Exactly solvable pieces for the SU(3) Heisenberg model on the bilayer square lattice, J = (1/3, 1)

SU(3) spins, each with three colours, sit on the infinite bilayer square lattice. Its 2D cell has two sites (A1, A2), and A1(1,0) is A1 shifted by (1,0) cells. Each cell's five bonds form two symmetry classes:
class 1, J₁ = 1/3: A1–A1(1,0), A1–A1(0,1), A2–A2(1,0), A2–A2(0,1) (in a layer, making separate nets)
class 2, J₂ = 1: A1–A2 (rungs, making dimers)
H = Σ J Pᵢⱼ counts each bond once, and Pᵢⱼ swaps two sites' colours. Bound the ground-state energy per site, e.

Decimal bounds are rounded outwards (lower ones down, upper ones up). Gaps and percentages come from the printed numbers.

Let pₖ be the mean of ⟨P⟩ over class k. The classes have 2 and 1/2 bonds per site, so e = (2/3)p₁ + (1/2)p₂. An operator inequality on a small piece, averaged over its symmetry copies, constrains p₁ and p₂ in any state. Minimizing e under such constraints gives a lower bound. A piece's sites are numbered as listed. The sum C of all swaps within a set equals Σ (column − row) over the boxes of its Young diagram, which has at most three rows, and subsets' diagrams combine by the Littlewood–Richardson rule. Diagrams are given by row lengths, in the order of the C terms.

Single bonds allow −1 ≤ p₁, p₂ ≤ 1, so e ≥ −7/6, with the optimum p = (−1, −1).

Stars.
(a) On the five-arm star {A1, A2, A1(1,0), A1(−1,0), A1(0,1), A1(0,−1)}, P₁₂+P₁₃+P₁₄+P₁₅+P₁₆ = C(1…6) − C(2…6) has minimum −2, at [3,2,1] [3,2] (C = 0, 2) and [4,1,1] [4,1] (C = 3, 5), and next −1, for example at [2³] [2,2,1] (C = −3, −2). Its bonds 1–3, 1–4, 1–5, 1–6 (class 1) and 1–2 (class 2) give 4p₁ + p₂ ≥ −2, which the last optimum's −5 violates.
By p₂ ≥ −1 and (a), e = (1/3)p₂ + (1/6)(4p₁ + p₂) ≥ −1/3 − 1/3 = −2/3, now at p = (−1/4, −1).

Complete multipartite pieces.
(b) On the square {A1, A2(1,0), A2, A1(1,0)} (opposite corners first), P₁₃+P₁₄+P₂₃+P₂₄ = C(1…4) − C(3,4) − C(1,2) has minimum −2, at [2,1,1] [2] [1,1] (C = −2, 1, −1) and [2,2] [2] [2] (C = 0, 1, 1), up to swapping like groups of sites, and next 0, for example at [2,1,1] [1,1] [1,1] (C = −2, −1, −1). Its bonds 1–4, 2–3 (class 1) and 1–3, 2–4 (class 2) give 2p₁ + 2p₂ ≥ −2, which the last optimum's −5/2 violates.
By (a) and (b), e = (1/18)(4p₁ + p₂) + (2/9)(2p₁ + 2p₂) ≥ −1/9 − 4/9 = −5/9, now at p = (−1/3, −2/3).

Trial states give upper bounds.
A group of n sites, antisymmetrized in n colours, has P = −1 inside. Between groups of n and m sites with s colours in common, ⟨P⟩ = s/(nm).
Colour {A1, A2} with 1,2 and {A1(0,1), A2(0,1)} with 1,3, and repeat by (1,1) and (1,−1). Then p₁ = 1/4 and p₂ = −1, so e ≤ −1/3 < −0.3333.
Random colours have e = 7/18, and the trial state gains 13/18 on that.

Each row keeps the pieces above it, except in the last column. Gaps run from the exact fractions above to the −1/3 of the trial state, relative to that gain.
pieces added | inequalities kept for these pieces (the strongest for each left side) | e ≥ | gap | e ≥ from these and single bonds
single bonds | 4 | −1.1667 | 115% | −1.1667
stars | 5 | −0.6667 | 46% | −0.6667
complete multipartite pieces | 2 | −0.5556 | 31% | −0.5834
The last column also rests on:
  4p₁ ≥ −2, from equal weights on the square {A1, A1(1,1), A1(1,0), A1(0,1)} (opposite corners first)
  for complete multipartite pieces, e = (1/4)(2p₁ + 2p₂) + (1/24)(4p₁) ≥ −1/2 − 1/12 = −7/12
Of the inequalities kept in all rows together, four aren't printed above, as no bound in the table needs them.

So −0.5556 ≤ e ≤ −0.3333. The trial state leaves slack 2 in (a) and 1/2 in (b). Multiplied by 1/18 and 2/9, that is 50% and 50% of the gap of 2/9. With e ≤ −1/3, single bonds and the lettered inequalities force −0.500 ≤ p₁ ≤ 0.250; p₂ ≤ 0.000.

Varying J₁ alone also uses:
  4p₁ ≥ −2, from equal weights on the four-arm star {A1, A1(1,0), A1(−1,0), A1(0,1), A1(0,−1)}
The bound is then a broken line:
J₁ | optimal p | e ≥
0 to 1/4 | (0, −1) | −1/2
1/4 to 1 | (−1/3, −2/3) | −1/3 − (2/3)J₁
1 to 2 | (−1/2, 0) | −J₁